A local average in the hard-core lattice gas on the maple-leaf lattice with two types of bond

The infinite maple-leaf lattice has sites A to F in each cell (x,y). With a bare letter meaning cell 0, the bonds of type 1 are the translates of A–B, A–C, A–D, A–E(0,−1), B–C, B–D(−1,0), B–F(0,−1), C–E(−1,0), C–F, D–E, D–F and E–F; those of type 2 are the translates of A–F(0,−1), B–E(−1,0) and C–D. Each site holds n = 0 or 1 particles. The Boltzmann weight has a factor (1 − nᵢnⱼ) for each bond of type 1, 2^(nᵢnⱼ) for each bond of type 2 and (1/2)^nᵢ for each site. Bound ⟨nᵢ⟩ on site A, averaged over the lattice's symmetries, in any periodic Gibbs state.

Bounds are rounded outwards (lower ones down, upper ones up), and the gaps between them come from the printed numbers.

Averaging over lattice symmetries keeps a state Gibbs. In a Gibbs state any finite set of free sites has Boltzmann probabilities given its boundary (the Dobrushin–Lanford–Ruelle equations), but the boundary's distribution is unknown. So any quantity's average lies between its least and greatest conditional mean, and terms that average to zero by symmetry may be added to it first. The tables give these conditional means, with one boundary state for each distinct row of means, and in each ⟨X⟩ is the wanted average. Boundary states that break an exclusion, or leave the free sites no allowed state, cannot occur and are left out.

Let site 0 = A be free, with the boundary 1 = B, 2 = C, 3 = D, 4 = E(0,−1), 5 = F(0,−1). Take X = n₀, Y = (n₁ + n₂ + n₃ + n₄ + n₅)/5, V = n₅ and W = n₄. By symmetry ⟨X⟩ = ⟨Y⟩, ⟨X⟩ = ⟨V⟩ and ⟨X⟩ = ⟨W⟩.
boundary | odds 0:1 | X | Y | V | W | X − (5/7)(X − Y) + (1/7)(X − V) | X − (5/8)(X − Y) + (1/4)(X − V) + (1/8)(X − W)
00000 | 2:1 | 1/3 | 0 | 0 | 0 | 1/7 | 1/4
00001 | 1:1 | 1/2 | 1/5 | 1 | 0 | 0.214 | 1/4
00010 | 1:0 | 0 | 1/5 | 0 | 1 | 1/7 | 0
00100 | 1:0 | 0 | 1/5 | 0 | 0 | 1/7 | 0.125
00101 | 1:0 | 0 | 2/5 | 1 | 0 | 1/7 | 0
00110 | 1:0 | 0 | 2/5 | 0 | 1 | 0.286 | 0.125
01100 | 1:0 | 0 | 2/5 | 0 | 0 | 0.286 | 1/4
01101 | 1:0 | 0 | 3/5 | 1 | 0 | 0.286 | 0.125
01110 | 1:0 | 0 | 3/5 | 0 | 1 | 0.429 | 1/4
X − (5/7)(X − Y) + (1/7)(X − V) is least at 00000, 00010 and two other rows, so ⟨X⟩ ≥ 1/7. X − (5/8)(X − Y) + (1/4)(X − V) + (1/8)(X − W) is greatest at 00000, 00001 and two other rows, so ⟨X⟩ ≤ 1/4.

Let sites 0 = F(0,−1) and 1 = A be free, with the boundary 2 = B, 3 = C(0,−1), 4 = D(0,−1), 5 = E(0,−1), 6 = C, 7 = D. Take X = (n₀ + n₁)/2, Y = (n₂ + n₃ + n₄ + n₅ + n₆ + n₇)/6, V = (n₃ + n₇)/2 and W = (n₂ + n₅)/2. By symmetry ⟨X⟩ = ⟨Y⟩, ⟨X⟩ = ⟨V⟩ and ⟨W⟩ = ⟨V⟩.
boundary | odds 00:01:10:11 | X | Y | V | W | X − (1/2)(X − Y) − (1/8)(X − V) + (1/8)(W − V) | X − (2/3)(X − Y) + (2/9)(X − V)
000000 | 2:1:1:1 | 2/5 | 0 | 0 | 0 | 0.150 | 2/9
000001 | 2:0:1:0 | 1/6 | 1/6 | 1/2 | 0 | 7/48 | 0.093
000010 | 2:0:1:0 | 1/6 | 1/6 | 0 | 0 | 7/48 | 0.204
000011 | 2:0:1:0 | 1/6 | 1/3 | 1/2 | 0 | 0.229 | 0.204
000100 | 1:0:0:0 | 0 | 1/6 | 0 | 1/2 | 7/48 | 0.111
000101 | 1:0:0:0 | 0 | 1/3 | 1/2 | 1/2 | 0.229 | 0.111
000110 | 1:0:0:0 | 0 | 1/3 | 0 | 1/2 | 0.229 | 2/9
000111 | 1:0:0:0 | 0 | 1/2 | 1/2 | 1/2 | 0.313 | 2/9
001001 | 1:0:0:0 | 0 | 1/3 | 1/2 | 0 | 0.167 | 0.111
001010 | 1:0:0:0 | 0 | 1/3 | 0 | 0 | 0.167 | 2/9
001011 | 1:0:0:0 | 0 | 1/2 | 1/2 | 0 | 0.250 | 2/9
010001 | 1:0:0:0 | 0 | 1/3 | 1 | 0 | 0.167 | 0
010011 | 1:0:0:0 | 0 | 1/2 | 1 | 0 | 0.250 | 0.111
010101 | 1:0:0:0 | 0 | 1/2 | 1 | 1/2 | 0.313 | 0.111
010111 | 1:0:0:0 | 0 | 2/3 | 1 | 1/2 | 0.396 | 2/9
011011 | 1:0:0:0 | 0 | 2/3 | 1 | 0 | 0.333 | 2/9
100100 | 1:0:0:0 | 0 | 1/3 | 0 | 1 | 0.292 | 2/9
100101 | 1:0:0:0 | 0 | 1/2 | 1/2 | 1 | 0.375 | 2/9
110101 | 1:0:0:0 | 0 | 2/3 | 1 | 1 | 0.458 | 2/9
X − (1/2)(X − Y) − (1/8)(X − V) + (1/8)(W − V) is least at 000001, 000010 and 000100, so ⟨X⟩ ≥ 7/48. X − (2/3)(X − Y) + (2/9)(X − V) is greatest at 000000, 000110 and eight other rows, so ⟨X⟩ ≤ 2/9.

Let sites 0 = A, 1 = B and 2 = C be free, with the boundary 3 = D, 4 = E(0,−1), 5 = F(0,−1), 6 = D(−1,0), 7 = E(−1,0), 8 = F. Take X = (n₀ + n₁ + n₂)/3 and Y = (n₃ + n₄ + n₅ + n₆ + n₇ + n₈)/6. By symmetry ⟨X⟩ = ⟨Y⟩.
boundary | odds 000:001:010:100 | X | Y | X − (2/7)(X − Y)
000000 | 2:1:1:1 | 1/5 | 0 | 1/7
000001 | 2:0:1:1 | 1/6 | 1/6 | 0.167
000010 | 2:0:2:1 | 1/5 | 1/6 | 0.190
000011 | 2:0:2:1 | 1/5 | 1/3 | 0.238
000101 | 2:0:0:1 | 1/9 | 1/3 | 0.175
001001 | 1:0:0:1 | 1/6 | 1/3 | 0.214
001011 | 1:0:0:1 | 1/6 | 1/2 | 0.262
010101 | 1:0:0:0 | 0 | 1/2 | 1/7
X − (2/7)(X − Y) is least at 000000 and 010101, so ⟨X⟩ ≥ 1/7. X is greatest at 000000, 000010 and 000011, so ⟨X⟩ ≤ 1/5.

Using every such identity gives a linear program for the boundary states' probabilities. Each row below adds one set of free sites, which replaces any that it contains. Gaps are relative to |⟨nᵢ⟩|, which is 0.180 at the last row's midpoint.
region added | unknowns | ⟨nᵢ⟩ ≥ | ⟨nᵢ⟩ ≤ | gap | time
each single site | 16 | 0.142 | 0.201 | 33% | 0.03 s
F(0,−1), A | 21 | 0.161 | 0.201 | 22% | 0.02 s
A, B | 51 | 0.162 | 0.201 | 22% | 0.06 s
A, D | 93 | 0.171 | 0.187 | 8.9% | 0.1 s
A, B, C | 74 | 0.171 | 0.187 | 8.9% | 0.08 s
E(−1,0), A, B | 125 | 0.175 | 0.187 | 6.7% | 0.1 s
A, B, C, D | 54 | 0.1758 | 0.1858 | 5.6% | 0.04 s
D(−1,0), E(−1,0), A, B, C | 90 | 0.1761 | 0.1843 | 4.6% | 0.06 s
D(−1,0), E(−1,0), F(−1,0), A, B, C | 45 | 0.1764 | 0.1842 | 4.3% | 0.03 s
A, B, C, D, E, F, A(0,1) | 162 | 0.1767 | 0.1827 | 3.3% | 0.1 s

In row 10, the range is [0.0000, 0.3479] from one region and its own symmetries alone, [0.1734, 0.1852] with identities between single sites and [0.1767, 0.1829] with those between pairs. With the weight 2^(nᵢnⱼ) changed to w^(nᵢnⱼ), row 10 gives [0.1659, 0.1709] at w = 5/4, [0.1697, 0.1751] at w = 3/2, [0.1885, 0.1956] at w = 3 and [0.2050, 0.2150] at w = 5.